Weighted clusters for the mixed-field Ising antiferromagnet on the pendant-spin triangular lattice, J = (1, 1), g = 3, h = 1.5

Spins 1/2 with Pauli matrices X, Y, Z sit on the infinite triangular lattice with one extra site hanging from every site. Its 2D cell has two sites (A, B), and A(1,0) is A shifted by (1,0) cells. Each cell's four bonds form two symmetry classes:
class 1, J₁ = 1: A–A(1,0), A–A(0,1), A–A(1,−1) (making a connected net)
class 2, J₂ = 1: A–B (to the pendant sites, making dimers)
H = Σ J ZᵢZⱼ − h Σ Xᵢ − g Σ Zᵢ counts each bond once, with g = 3 and h = 1.5. Bound the ground-state energy per site, e.

Bounds are rounded outwards (lower ones down, upper ones up). Unless stated otherwise, gaps and percentages come from the printed numbers.

Let z₁, z₂ be the means of ⟨ZZ⟩ over each class, x(A), x(B) those of ⟨X⟩ over each letter's sites and m(A), m(B) those of ⟨Z⟩ over each letter's sites. Then e = 1.5 z₁ + 0.5 z₂ − 0.75 x(A) − 0.75 x(B) − 1.5 m(A) − 1.5 m(B). A site's X term anticommutes with its half of its bonds plus its Z term, of norm 6.5 at an A site and 3.5 at a B site. Their squares add, so e ≥ −(1/2)√(1.5² + 6.5²) − (1/2)√(1.5² + 3.5²) ≥ −5.2394.

Any state bounds e from above. These repeat a unit along the given cell vectors, perhaps with commuting or disjoint gates on top, so that interval arithmetic can evaluate them on the infinite lattice.
optimized unit | repeated by | e ≤
six unentangled spins | (1,1) (1,−2) | −2.7465
six spins with 12 commuting gates exp(−iθSᶻSᶻ), one a bond, in local axes | (1,1) (1,−2) | −2.7602
one 16-site and two 1-site clusters | (3,0) (0,3) | −2.7551
one 16-site and two 1-site clusters joined by three 4-site gates | (3,0) (0,3) | −2.7603

For Anderson's cluster bound, spread one cell's total couplings, 3 for z₁, 1 for z₂, −1.5 for x(A), −1.5 for x(B), −3 for m(A) and −3 for m(B), over the matching terms in a cluster, to make an operator W. Averaged over its symmetry copies, ⟨W⟩ = 2e in the ground state, so e ≥ λ/2 for its lowest eigenvalue λ. The weights can be tuned, and other terms added with weights that cancel over equivalent places, since neither changes that average. These are six of 39 clusters tried with tuned weights, each the best trade-off of bound and simplicity in its size range, except IV, picked as a weaker contrast:
I, a class-1 bond with three of its ten neighbours: A, A(1,0), B, A(0,1), A(1,−1)
II, A with six of its seven neighbours: A, A(−1,0), A(0,−1), A(−1,1), A(0,1), A(1,−1), B
III, A with its seven neighbours: A, B, A(1,0), A(−1,0), A(0,1), A(0,−1), A(1,−1), A(−1,1)
IV, a class-1 triangle with three of its twelve neighbours and three further sites: A, A(1,0), A(0,1), A(1,1), A(1,−1), A(−1,1), B(1,1), B(1,−1), B(−1,1)
V, A with its seven neighbours and two further sites: A, A(−1,0), A(0,−1), A(−1,1), A(1,0), A(0,1), A(1,−1), B, A(1,−2), A(−1,2)
VI, a class-1 bond with its ten neighbours: A, A(1,0), A(0,1), A(1,−1), B, B(1,0), A(−1,0), A(2,0), A(0,−1), A(1,1), A(−1,1), A(2,−1)

The table has certified lower bounds on e, with the number of free weights in brackets. The gap is from a row's best bound to the best trial state's energy, relative to that energy's magnitude, 2.7603.
cluster | sites | bonds by class | equal weights | tuned weights | added pair terms | added three-site terms | gap | seconds
I | 5 | 5+1 | −3.4099 | −2.8625 (6) | −2.8221 (20) | −2.8181 (56) | 2.1% | 0.2
II | 7 | 9+1 | −3.5420 | −2.8187 (10) | −2.8028 (47) | −2.7962 (227) | 1.3% | 6
III | 8 | 12+1 | −3.4781 | −2.8024 (3) | −2.8017 (7) | −2.7961 (21) | 1.3% | 0.5
IV | 9 | 9+3 | −2.8835 | −2.8134 (3) | −2.8126 (8) | −2.8120 (22) | 1.9% | 0.7
V | 10 | 16+1 | −3.3884 | −2.7921 (10) | −2.7801 (51) | not run | 0.72% | 5
VI | 12 | 19+2 | −3.3431 | −2.7855 (11) | −2.7777 (75) | not run | 0.63% | 20
On VI, tuned weights close 96% of the gap from −3.3431 and added pair terms 1.3%. The 8 sites of III beat the 9 of IV by 0.0159.

Number the sites of VI from 1 to 12. Each row's terms share its weight evenly.
for | terms | equal weight | mean in a ground state of that W | tuned weight
z₁ | 1–2 | 3/19 | 0.935 | 0.36
z₁ | 1–3, 1–4, 2–3, 2–4 | 12/19 | −0.885 | 1.07
z₁ | 1–7, 2–8 | 6/19 | −0.755 | 0.28
z₁ | 1–9, 1–11, 2–10, 2–12 | 12/19 | −0.725 | 0.68
z₁ | 3–10, 3–11, 4–9, 4–12 | 12/19 | 0.665 | 0.4
z₁ | 7–9, 7–11, 8–10, 8–12 | 12/19 | 0.541 | 0.21
z₂ | 1–5, 2–6 | 1 | −0.906 | 1
x(A) | 1, 2 | −0.3 | 0.244 | −0.84
x(A) | 3, 4 | −0.3 | 0.400 | −0.35
x(A) | 7, 8 | −0.3 | 0.615 | −0.08
x(A) | 9, 10, 11, 12 | −0.6 | 0.660 | −0.23
x(B) | 5, 6 | −1.5 | 0.355 | −1.5
m(A) | 1, 2 | −0.6 | −0.967 | −1.91
m(A) | 3, 4 | −0.6 | 0.913 | −0.51
m(A) | 7, 8 | −0.6 | 0.776 | −0.16
m(A) | 9, 10, 11, 12 | −1.2 | 0.742 | −0.42
m(B) | 5, 6 | −3 | 0.935 | −3
Equal weights let m(A) be −0.967 on site 1 but 0.913 on the equivalent site 3. Tuning gives these two terms the weights −0.96 and −0.26, and both means become 0.243 in a mixture of the tuned W's lowest states. With these rounded weights, interval Cholesky factorization proves W ≥ −5.5714, so e ≥ −2.7857. The table's −2.7855 comes from a separate certificate, with the weights tuned to seven decimals.

That optimum still tells apart operators that the lattice makes equivalent. Added terms equalize the sets (a), (b) and (c) in turn, each the best of up to four tried, using ten of the 64 further free weights.
set | added terms | mean just before its turn | weight
(a) | Z₁Z₁₀, Z₁Z₁₂, Z₂Z₉, Z₂Z₁₁ | 0.502 | −0.281
(a) | Z₃Z₄ | 0.532 | 0.102
(a) | Z₃Z₈, Z₄Z₈, Z₃Z₇, Z₄Z₇ | 0.527 | 0.11
(a) | Z₁₀Z₁₂, Z₉Z₁₁ | 0.574 | 0.069
(b) | Z₁Z₈, Z₂Z₇ | −0.121 | 0.041
(b) | Z₃Z₁₂, Z₄Z₁₀, Z₃Z₉, Z₄Z₁₁ | −0.132 | 0.047
(b) | Z₉Z₁₂, Z₁₀Z₁₁ | −0.198 | −0.088
(c) | Y₁Y₂ | 0.124 | 0.022
(c) | Y₁Y₃, Y₁Y₄, Y₂Y₃, Y₂Y₄ | 0.137 | 0.112
(c) | Y₂Y₈, Y₁Y₇ | 0.117 | −0.051
(c) | Y₂Y₁₀, Y₂Y₁₂, Y₁Y₉, Y₁Y₁₁ | 0.127 | −0.073
(c) | Y₃Y₁₀, Y₄Y₁₂, Y₄Y₉, Y₃Y₁₁ | 0.118 | −0.061
(c) | Y₇Y₉, Y₇Y₁₁, Y₈Y₁₀, Y₈Y₁₂ | 0.159 | 0.051
The 17 earlier weights are now 0.499, 1.251, 0.314, 0.635, 0.042, 0.259, 1, −1.156, −0.106, −0.064, −0.174, −1.5, −2.081, −0.46, −0.205, −0.254, −3. With this rounding, W ≥ −5.5615, so e ≥ −2.7808, a gain of 0.0049. With unrounded weights, the three steps bring 38%, 41% and 20% of the gain (99% in all, owing to rounding). The table's −2.7777 comes from a separate certificate, with all 75 free weights tuned to seven decimals.

The best lower bound is the table's entry for VI with added pair terms, whose certificate isn't printed. So −2.7777 ≤ e ≤ −2.7603, which is 0.0138 to 0.0312 below the unentangled state's −2.7465. Diagonalizing 16 sites with periods (3,−2) (1,2) gives an uncertified −2.7045, which the upper bound rules out for the infinite lattice.
uncertified mean | optimum of cluster VI | best trial state | difference × coefficient in e
z₁ | −0.2230 | −0.2491 | −0.0392
z₂ | 0.1561 | 0.1626 | 0.0033
x(A) | 0.6570 | 0.5706 | 0.0648
x(B) | 0.5018 | 0.5030 | −0.0009
m(A) | 0.2444 | 0.2524 | −0.0120
m(B) | 0.8570 | 0.8561 | 0.0014
The last column adds up to 0.0174, which is cluster VI's gap.

Retuning cluster V, without added terms, at other values of g gives these bounds, beside some of its uncertified means:
g | e ≥ | m(A) | m(B)
0 | −1.8307 | 0.00 | 0.00
1 | −1.9515 | 0.07 | 0.41
2 | −2.2955 | 0.15 | 0.71
4 | −3.3783 | 0.32 | 0.92
5 | −4.0281 | 0.41 | 0.95
7 | −5.5302 | 0.67 | 0.97
Used as a trial state at another g, the original ground state has energy e + (−0.5 m(A) − 0.5 m(B))(g − 3), which can't be below that row's bound. Since e ≤ −2.7603, g = 4 gives 0.5 m(A) + 0.5 m(B) ≤ (−3.3783 + 2.7603)/(−1) ≤ 0.618 and g = 2 gives 0.5 m(A) + 0.5 m(B) ≥ (−2.2955 + 2.7603)/1 ≥ 0.464.